Weighted clusters for the spin-1/2 Heisenberg model on the square-kagome lattice, J = (1, 1)

Spins 1/2 sit on the infinite square-kagome lattice (corner-sharing triangles around squares and octagons). Its 2D cell has six sites (A1, A2, B1 to B4), and B2(0,1) is B2 shifted by (0,1) cells. Each cell's twelve bonds form two symmetry classes:
class 1, J₁ = 1: A1–B1, A1–B2(0,1), A1–B3, A1–B4(0,1), A2–B1(−1,0), A2–B2(−1,0), A2–B3, A2–B4 (making a connected net)
class 2, J₂ = 1: B1–B2, B1–B3, B2–B4, B3–B4 (making squares)
H = Σ J Sᵢ·Sⱼ counts each bond once, with ħ = 1. Bound the ground-state energy per site, e.

Bounds are rounded outwards (lower ones down, upper ones up), and a tiny safety margin can shift even round values. Gaps and percentages come from the printed numbers.

Let c₁, c₂ be the means of ⟨S·S⟩ over each class. Then e = (4/3)c₁ + (2/3)c₂. Adding angular momenta shows 2c₁ + c₂ ≥ −3/4 on a triangle (A1, B1, B3). Multiplying by 2/3 gives e ≥ −0.5000.

Any state bounds e from above. These repeat a unit along the given cell vectors, perhaps with commuting or disjoint gates on top, so that interval arithmetic can evaluate them on the infinite lattice.
optimized unit | repeated by | e ≤
six unentangled spins | (1,0) (0,1) | −0.25 + 10⁻⁶
six spins with 12 commuting gates exp(−iθSᶻSᶻ), one a bond, in local axes | (1,0) (0,1) | −0.3769
one 12-site cluster | (1,1) (1,−1) | −0.4217
one 12-site cluster joined by two 4-site gates | (1,1) (1,−1) | −0.4289

For Anderson's cluster bound, spread one cell's total couplings, 8 for c₁ and 4 for c₂, over the matching terms in a cluster, to make an operator W. Averaged over its symmetry copies, ⟨W⟩ = 6e in the ground state, so e ≥ λ/6 for its lowest eigenvalue λ. The weights can be tuned, and other terms added with weights that cancel over equivalent places, since neither changes that average. These are six of 49 clusters tried with tuned weights, each the best trade-off of bound and simplicity in its size range, except III, picked as a weaker contrast:
I, A1 with its four neighbours: A1, B1, B3, B2(0,1), B4(0,1)
II, A1 with its four neighbours and three further sites: A1, B1, B3, B2(0,1), B4(0,1), B1(0,1), B3(0,1), A2(0,1)
III, a class-2 square with its four neighbours: B1, B2, B4, B3, A1, A2, A1(0,−1), A2(1,0)
IV, a class-1 bond with its five neighbours and four further sites: A1, B1, B3, B2, A2(1,0), B2(0,1), B4(0,1), B4, A2, A1(0,−1), B3(1,0)
V, B1 with its four neighbours and seven further sites: B1, B2, B3, B4, A1, A2(1,0), A2, A1(0,−1), B2(0,1), B3(1,0), B4(1,0), B4(0,1)
VI, a class-2 square with its four neighbours and eight further sites: B1, B2, B4, B3, A1, A2, A1(0,−1), A2(1,0), B1(−1,0), B1(0,−1), B2(−1,0), B2(0,1), B3(1,0), B3(0,−1), B4(1,0), B4(0,1)

The table has certified lower bounds on e, with the number of free weights in brackets. The gap is from a row's best bound to the best trial state's energy, relative to that energy's magnitude, 0.4289.
cluster | sites | bonds by class | equal weights | tuned weights | added pair terms | added four-site terms | gap | seconds
I | 5 | 4+2 | −0.5001 | none free | none free | none free | 17% | <0.1
II | 8 | 6+5 | −0.5867 | −0.4802 (9) | −0.4780 (17) | −0.4720 (88) | 10% | 0.3
III | 8 | 8+4 | −0.5001 | none free | none free | none free | 17% | <0.1
IV | 11 | 11+5 | −0.5330 | −0.4674 (14) | −0.4639 (40) | not run | 8.2% | 1
V | 12 | 12+6 | −0.5001 | −0.4617 (7) | −0.4604 (20) | not run | 7.3% | 0.5
VI | 16 | 16+8 | −0.5001 | −0.4592 (2) | none free | not run | 7.1% | 11
On VI, tuned weights close 57% of the gap from −0.5001 and added pair terms none.

Number the sites of V from 1 to 12. Each row's terms share its weight evenly.
for | terms | equal weight | mean in a ground state of that W | tuned weight
c₁ | 1–5, 1–6 | 4/3 | −0.369 | 2.276
c₁ | 2–6, 3–5 | 4/3 | −0.369 | 2.04
c₁ | 2–8, 3–7 | 4/3 | −0.369 | 1.042
c₁ | 4–7, 4–8 | 4/3 | −0.369 | 0.951
c₁ | 5–9, 6–10 | 4/3 | 0.000 | 0.845
c₁ | 5–12, 6–11 | 4/3 | 0.000 | 0.846
c₂ | 1–2, 1–3 | 4/3 | −0.012 | 2.269
c₂ | 2–4, 3–4 | 4/3 | −0.012 | 1.264
c₂ | 9–12, 10–11 | 4/3 | −0.750 | 0.467
Equal weights let c₂ be −0.750 on 9–12 but −0.012 on the equivalent 2–4. Tuning gives these two terms the weights 0.23 and 0.63, and both means become −0.227 in a mixture of the tuned W's lowest states. For total Sᶻ = 0, 1, 2, 3, 4, W's lowest levels are −2.7701, −2.7701, −2.7575, −2.3391, −1.4116, and no other sector goes below the least of them. With these rounded weights, interval Cholesky factorization proves W ≥ −2.7701, so e ≥ −0.4617.

That optimum still tells apart operators that the lattice makes equivalent. Added terms equalize the set below, the best of up to four tried, using two of the 13 further free weights.
added terms | mean beforehand | weight
S·S on 5–6 | −0.018 | 0.09
S·S on 5–7, 6–8 | 0.023 | −0.03
S·S on 7–8 | −0.235 | −0.06
The nine earlier weights are now 2.19, 1.99, 1.16, 1.03, 0.82, 0.81, 2.14, 1.42, 0.44. With this rounding, W ≥ −2.7644, so e ≥ −0.4608, a gain of 0.0009. The table's −0.4604 comes from a separate certificate, with all 20 free weights tuned to seven decimals.

The best lower bound is the table's entry for VI with tuned weights, whose certificate isn't printed. So −0.4592 ≤ e ≤ −0.4289, which is 0.1789 to 0.2092 below the unentangled state's −0.25. Diagonalizing 18 sites with periods (1,1) (1,−2) gives an uncertified −0.4475.
uncertified mean | optimum of cluster VI | best trial state | difference × coefficient in e
c₁ | −0.2192 | −0.1979 | 0.0284
c₂ | −0.2504 | −0.2477 | 0.0018
The last column adds up to 0.0302, which differs from cluster VI's gap of 0.0303 owing to rounding.

Retuning cluster V, without added terms, at other values of J₂ gives these bounds, beside its uncertified means:
J₂ | e ≥ | c₁ | c₂
0.25 | −0.4505 | −0.37 | 0.22
0.5 | −0.4137 | −0.36 | 0.22
0.75 | −0.4288 | −0.26 | −0.15
1.25 | −0.5036 | −0.20 | −0.28
1.5 | −0.5672 | −0.10 | −0.43
2 | −0.7161 | −0.08 | −0.46
Used as a trial state at another J₂, the original ground state has energy e + ((2/3)c₂)(J₂ − 1), which can't be below that row's bound. Since e ≤ −0.4289, J₂ = 1.5 gives c₂ ≥ (−0.5672 + 0.4289)/(1/3) ≥ −0.415 and J₂ = 0.5 gives c₂ ≤ (−0.4137 + 0.4289)/(−1/3) ≤ −0.045.